Free energy of a lattice gas with plaquette interactions

Each site of the infinite square lattice is empty (0) or occupied (1). Every 2×2 block has Boltzmann weight 1 with no particle, just an adjacent pair or three particles; 2 with one particle, just a diagonal pair or four particles. Bound κ = lim Z^(1/N), where Z sums these weights on a rectangle of N sites with free boundaries. The free energy per site is −kT ln κ.

Bounds are rounded outwards (lower ones down, upper ones up), and the gaps between them come from the printed numbers.

Let λₙ and μₙ be the growth factors of Z per row on an open strip and on a cylinder, with rows of n sites. Building Z column by column instead uses a matrix S that is symmetric, because the weights are mirror symmetric. Rayleigh's principle for S, with half of a strip as trial vector, gives κ^(n−m) ≥ λₙ/λₘ for odd m < n, and tr Sⁿ gives κⁿ ≤ μₙ for even n (Calkin–Wilf).

Each growth factor is the top eigenvalue of a transfer matrix T. Rows equivalent under spatial symmetry form one class. Entry (i, j) sums the weights of all rows of class j that can follow one of class i.

Strip of 1, on 0, 1: T = [1 1; 1 1], so λ₁ = 2.
Strip of 2, on 00, 01, 11: T = [1 4 1; 2 3 1; 1 2 2] has the characteristic factor x² − 7x + 7, so λ₂ = (7 + √21)/2 ≈ 5.7913.
Cylinder of 2, joined both ways round, on 00, 01, 11: T = [1 8 1; 4 5 1; 1 2 4] has the characteristic factor x² − 13x + 33, so μ₂ = (13 + √37)/2 ≈ 9.5414.
Strip of 3, on 000, 001, 010, 011, 101, 111: T = [1 4 4 4 4 1; 2 5 4 4 2 1; 4 8 1 2 4 1; 2 4 1 3 2 2; 4 4 4 4 1 1; 1 2 1 4 1 4] maps (8, 8, 9, 6, 8, 5) to (137, 137, 154, 101, 137, 85), so 101/6 ≤ λ₃ ≤ 137/8. Numerically, λ₃ ≈ 17.068.
Cylinder of 3, on 000, 001, 011, 111: T = [1 12 12 1; 4 17 8 1; 4 8 6 2; 1 3 6 8] maps (17, 21, 13, 9) to (434, 538, 332, 230), so 434/17 ≤ μ₃ ≤ 538/21. Numerically, μ₃ ≈ 25.586.
Strip of 4, on 0000, 0001, 0010, 0011, 0101, 0110, 0111, 1001, 1011, 1111: T = [1 4 8 4 16 4 4 4 8 1; 2 5 12 6 12 4 4 2 6 1; 4 12 9 5 10 2 3 8 6 1; 2 6 5 4 6 2 5 4 6 2; 8 12 10 6 9 2 3 4 5 1; 4 8 4 4 4 2 4 4 4 2; 2 4 3 5 3 2 6 2 5 4; 4 4 16 8 8 4 4 1 4 1; 4 6 6 6 5 2 5 2 4 2; 1 2 2 4 2 2 8 1 4 8] maps (44, 44, 50, 32, 50, 31, 25, 44, 32, 21) to (2225, 2225, 2516, 1627, 2516, 1564, 1268, 2225, 1627, 1062), so 2516/50 ≤ λ₄ ≤ 1627/32. Numerically, λ₄ ≈ 50.517.
Cylinder of 4, on 0000, 0001, 0011, 0101, 0111, 1111: T = [1 16 16 32 16 1; 4 33 20 20 12 1; 4 20 14 8 12 2; 16 40 16 17 10 1; 4 12 12 5 13 4; 1 4 8 2 16 16] maps (43, 47, 29, 54, 22, 15) to (3354, 3662, 2244, 4185, 1700, 1163), so 1700/22 ≤ μ₄ ≤ 3354/43. Numerically, μ₄ ≈ 77.671.
Cylinder of 6, on 000000, 000001, 000011, 000101, 000111, 001001, 001011, 001111, 010101, 010111, 011011, 011111, 111111: T = [1 24 24 96 24 48 192 24 128 96 48 24 1; 4 65 52 152 40 68 200 28 80 68 32 20 1; 4 52 42 88 32 32 120 28 32 56 24 28 2; 16 152 88 161 49 80 164 28 68 56 20 17 1; 4 40 32 49 32 24 92 36 20 56 20 41 4; 16 136 64 160 48 129 200 34 32 40 24 16 1; 16 100 60 82 46 50 112 36 20 38 16 22 2; 4 28 28 28 36 17 72 49 8 44 16 52 8; 64 240 96 204 60 48 120 24 65 51 12 15 1; 16 68 56 56 56 20 76 44 17 42 12 33 4; 16 64 48 40 40 24 64 32 8 24 12 24 4; 4 20 28 17 41 8 44 52 5 33 12 60 16; 1 6 12 6 24 3 24 48 2 24 12 96 64] maps (23, 26, 16, 30, 12, 30, 18, 9, 34, 14, 11, 7, 5) to (15708, 17715, 10854, 20190, 8189, 20109, 12332, 6255, 23070, 9297, 7568, 4826, 3321), so 9297/14 ≤ μ₆ ≤ 6255/9. Numerically, μ₆ ≈ 678.07.

Each eigenvalue lies between a Rayleigh quotient and the largest ratio (Tv)ᵢ/vᵢ of a positive vector (Collatz–Wielandt), and what follows uses those enclosures unrounded, or the exact values. The table skips some odd n, takes the best m, and gives the least gap so far in ln κ over the estimated entropy, Δ ≈ 0.588 per site.
n | m | κ ≥ | κ ≤ | gap/Δ | time
2 | 1 | 2.8956 | 3.0890 | 11% | <0.01 s
3 | 1 | 2.9212 | – | 9.5% | <0.01 s
4 | 3 | 2.9598 | 2.9687 | 0.51% | <0.01 s
5 | 3 | 2.9613 | – | 0.42% | <0.01 s
6 | 5 | 2.96351 | 2.96401 | 0.029% | <0.01 s
8 | 7 | 2.963712 | 2.963744 | 0.0018% | <0.01 s
10 | 9 | 2.9637224 | 2.9637248 | 0.00014% | <0.01 s
12 | 11 | 2.96372302 | 2.96372322 | 1.1×10⁻⁵% | 0.03 s
14 | 13 | 2.963723057 | 2.963723075 | 1.0×10⁻⁶% | 0.1 s

Parity matters here: μ₃^(1/3) = 2.947 is below κ. The trial vector may also weight the states 0, 1 along each side of the strip: (5, 4) lifts √(λ₃/λ₁) from 2.9212 to 2.9443, and (4, 3) lifts √(λ₅/λ₃) from 2.96132 to 2.96283.

Altogether 1.0864462675 ≤ ln κ ≤ 1.0864462736. With all weights raised to the powers 1 ∓ 0.0002, μ₁₄ gives κ ≤ 2.963427485 and κ ≤ 2.964018720. As ln κ is convex in that power, chords to κ ≥ 2.963723057 bound its slope, the mean log weight per site: 0.49867 ≤ ⟨ln w⟩ ≤ 0.49878. So the entropy has 0.58766 ≤ ln κ − ⟨ln w⟩ ≤ 0.58778.